Uncertainty principles compared for a Coulomb-plus-quartic potential in three dimensions

(a) A particle in three dimensions has H = −∇² + V with V = r⁴/2 − 6/r (ħ²/2m = 1). E₀ is its lowest energy. Find which inequalities for the kinetic energy T bound E₀, and how well.
(b) E₀ is its lowest energy with angular momentum ℓ = 1. The rest is as in (a).
(c) E₀ is its lowest energy with angular momentum ℓ = 3. The rest is as in (a).

Bounds are rounded outwards (lower ones down, upper ones up). Gaps and percentages come from the rounded numbers as printed.

(a) The ground state has no node, so work among radial states. Here ∇²ψ = ψ″ + 2ψ′/r, with weight r².

The radial field r^q has divergence (q + 2)r^(q − 1), so Cauchy–Schwarz gives 4T⟨r^(2q)⟩ ≥ (q + 2)²⟨r^(q − 1)⟩². The power means ⟨r^k⟩^(1/k) grow with k.

Hardy, q = −1. T ≥ (1/4)⟨1/r²⟩, so H ≥ U = r⁴/2 − 6/r + 1/(4r²), and
  r²(U + 36) = r⁶/2 + 36r² − 6r + 1/4 = 36(r − 1/12)² + r⁶/2 ≥ 0
gives E₀ ≥ −36.

Coulomb, q = 0. With s = 1/⟨1/r⟩, T ≥ 1/s², while ⟨r⁴⟩ ≥ s⁴ and ⟨1/r⟩ = 1/s. So ⟨H⟩ ≥ F = s⁴/2 − 6/s + 1/s², and
  s²(F + 9) = s⁶/2 + 9s² − 6s + 1 = 9(s − 1/3)² + s⁶/2 ≥ 0
gives E₀ ≥ −9.

Heisenberg, q = 1. With s = √⟨r²⟩, T ≥ 9/(4s²). But ⟨1/r⟩ ≥ 1/s points the wrong way for −6/r, so the minimum of s⁴/2 − 6/s + 9/(4s²), about −3.860, is not shown to be a bound. Numerically it lies above E₀.

Sharing T. A share α holds off the attraction, as αT − 6⟨1/r⟩ ≥ −9/α by q = 0, and the rest uses q = 1, with s = √⟨r²⟩ and T ≥ 9/(4s²). The best share is near 0.993. For α = 99/100 the rest is at least F = s⁴/2 + 9/(400s²), and
  s²(F − 3/32) = s⁶/2 − 3s²/32 + 9/400 = (s² − 1/4)²(s²/2 + 1/4) + 11/1600 ≥ 0
gives E₀ ≥ −100/11 + 3/32 = −3167/352 > −8.9972.

Upper bound. The mean energy of any trial state is at least E₀. Take ψ = (1 + r/2)φ with φ = e^(−7r/2), so that ψ′/φ = −7r/4 − 3. Averaging over the normalized φ², ⟨rⁿ⁺¹⟩/⟨rⁿ⟩ = (n + 3)/7, so ⟨1/r⟩ = 7/2, ⟨r⟩ = 3/7, ⟨r²⟩ = 12/49, ⟨r⁴⟩ = 360/2401, ⟨r⁵⟩ = 360/2401 and ⟨r⁶⟩ = 2880/16807. Then
  norm = ⟨r²/4 + r + 1⟩ = 3/49 + 3/7 + 1 = 73/49
  kinetic = ⟨49r²/16 + 21r/2 + 9⟩ = 3/4 + 9/2 + 9 = 57/4
  potential = ⟨r⁶/8 + r⁵/2 + r⁴/2 − 3r/2 − 6 − 6/r⟩ = 360/16807 + 180/2401 + 180/2401 − 9/14 − 6 − 21 = −923427/33614
and E₀ ≤ (57/4 − 923427/33614)/(73/49) < −8.8747.

So −8.9972 ≤ E₀ ≤ −8.8747, a gap of 1.3% of the kinetic energy (9.41). Numerically (uncertified) E₀ ≈ −8.88095. On the same scale the lower bounds −36.0000, −9.0000 and −8.9972 miss it by 288%, 1.3% and 1.2%, and the upper by 0.066%.

(b) Writing ψ = rYf(r), with Y a spherical harmonic, makes f a radial function in 5 dimensions, with ∇²f = f″ + 4f′/r and weight r⁴.

The radial field r^q has divergence (q + 4)r^(q − 1), so Cauchy–Schwarz gives 4T⟨r^(2q)⟩ ≥ (q + 4)²⟨r^(q − 1)⟩².

Hardy, q = −1. T ≥ (9/4)⟨1/r²⟩, so H ≥ U = r⁴/2 − 6/r + 9/(4r²), and
  r²(U + 31/8) = r⁶/2 + 31r²/8 − 6r + 9/4 = (r − 2/3)²(r⁴/2 + 2r³/3 + 2r²/3 + 16r/27 + 42319/30456) + (5041/1692)(r − 473/639)² ≥ 0
gives E₀ ≥ −31/8 > −3.88.

Coulomb, q = 0. With s = 1/⟨1/r⟩, T ≥ 4/s², while ⟨r⁴⟩ ≥ s⁴ and ⟨1/r⟩ = 1/s. So ⟨H⟩ ≥ F = s⁴/2 − 6/s + 4/s², and
  s²(F + 3/2) = s⁶/2 + 3s²/2 − 6s + 4 = (s − 1)²(s⁴/2 + s³ + 3s²/2 + 2s + 4) ≥ 0
gives E₀ ≥ −3/2 = −1.5.

Heisenberg, q = 1. With s = √⟨r²⟩, T ≥ 25/(4s²). But ⟨1/r⟩ ≥ 1/s points the wrong way for −6/r, so the minimum of s⁴/2 − 6/s + 25/(4s²), about 0.3733, is not shown to be a bound. Numerically it lies above E₀.

Sharing T. A share α holds off the attraction, as αT − 6⟨1/r⟩ ≥ −9/(4α) by q = 0, and the rest uses q = 1, with s = √⟨r²⟩ and T ≥ 25/(4s²). The best share is near 0.68. For α = 2/3 the rest is at least F = s⁴/2 + 25/(12s²), and
  s²(F − 61/25) = s⁶/2 − 61s²/25 + 25/12 = (1/2)s²(s² − 4/3)² + (4/3)(s² − 5/4)² + s²/225 ≥ 0
gives E₀ ≥ −27/8 + 61/25 = −187/200 > −0.94.

Upper bound. The state f = e^(−a²r²/2) has ⟨rⁿ⁺²⟩/⟨rⁿ⟩ = (n + 5)/(2a²) and ⟨r⟩ = 8/(3√π·a), and kinetic energy 5a²/2. So ⟨H⟩ = 5a²/2 + 35/(8a⁴) − 8a/√π, which has a minimum near a = 1.45, and a = 3/2 gives E₀ ≤ 45/8 + 70/81 − 12/√π = 4205/648 − 12/√π < −0.28.

So −0.94 ≤ E₀ ≤ −0.28, a gap of 12% of the kinetic energy (5.45). Numerically (uncertified) E₀ ≈ −0.396. On the same scale the lower bounds −3.88, −1.50 and −0.94 miss it by 64%, 20% and 10%, and the upper by 2.1%.

(c) Writing ψ = r³Yf(r), with Y a spherical harmonic, makes f a radial function in 9 dimensions, with ∇²f = f″ + 8f′/r and weight r⁸.

The radial field r^q has divergence (q + 8)r^(q − 1), so Cauchy–Schwarz gives 4T⟨r^(2q)⟩ ≥ (q + 8)²⟨r^(q − 1)⟩².

Hardy, q = −1. T ≥ (49/4)⟨1/r²⟩, so H ≥ U = r⁴/2 − 6/r + 49/(4r²), and
  r²(U − 23/6) = r⁶/2 − 23r²/6 − 6r + 49/4 = (r − 7/5)²(r⁴/2 + 7r³/5 + 147r²/50 + 686r/125 + 1789/375) + (r − 17/10)² + 13r/9375 + 89/9375 ≥ 0
gives E₀ ≥ 23/6 > 3.833.

Coulomb, q = 0. With s = 1/⟨1/r⟩, T ≥ 16/s², while ⟨r⁴⟩ ≥ s⁴ and ⟨1/r⟩ = 1/s. So ⟨H⟩ ≥ F = s⁴/2 − 6/s + 16/s², and
  s²(F − 45/8) = s⁶/2 − 45s²/8 − 6s + 16 = (s − 3/2)²(s⁴/2 + 3s³/2 + 27s²/8 + 27s/4 + 279/40) + (9/160)(s − 7/3)² ≥ 0
gives E₀ ≥ 45/8 = 5.625.

Heisenberg, q = 1. With s = √⟨r²⟩, T ≥ 81/(4s²). But ⟨1/r⟩ ≥ 1/s points the wrong way for −6/r, so the minimum of s⁴/2 − 6/s + 81/(4s²), about 7.430, is not shown to be a bound.

Sharing T. A share α holds off the attraction, as αT − 6⟨1/r⟩ ≥ −9/(16α) by q = 0, and the rest uses q = 1, with s = √⟨r²⟩ and T ≥ 81/(4s²). The best share is near 0.26. For α = 1/4 the rest is at least F = s⁴/2 + 243/(16s²), and
  s²(F − 147/16) = s⁶/2 − 147s²/16 + 243/16 = (s² − 5/2)²(s²/2 + 71/32) + (9/32)(s² − 13/6)² ≥ 0
gives E₀ ≥ −9/4 + 147/16 = 111/16 > 6.937.

Upper bound. The state f = e^(−a²r²/2) has ⟨rⁿ⁺²⟩/⟨rⁿ⟩ = (n + 9)/(2a²) and ⟨r⟩ = 128/(35√π·a), and kinetic energy 9a²/2. So ⟨H⟩ = 9a²/2 + 99/(8a⁴) − 192a/(35√π), which has a minimum near a = 1.39, and a = 11/8 gives E₀ ≤ 1089/128 + 4608/1331 − 264/(35√π) < 7.715.

So 6.937 ≤ E₀ ≤ 7.715, a gap of 8.9% of the kinetic energy (8.70). Numerically (uncertified) E₀ ≈ 7.6916. On the same scale the lower bounds 3.833, 5.625 and 6.937 miss it by 44%, 24% and 8.7%, and the upper by 0.27%.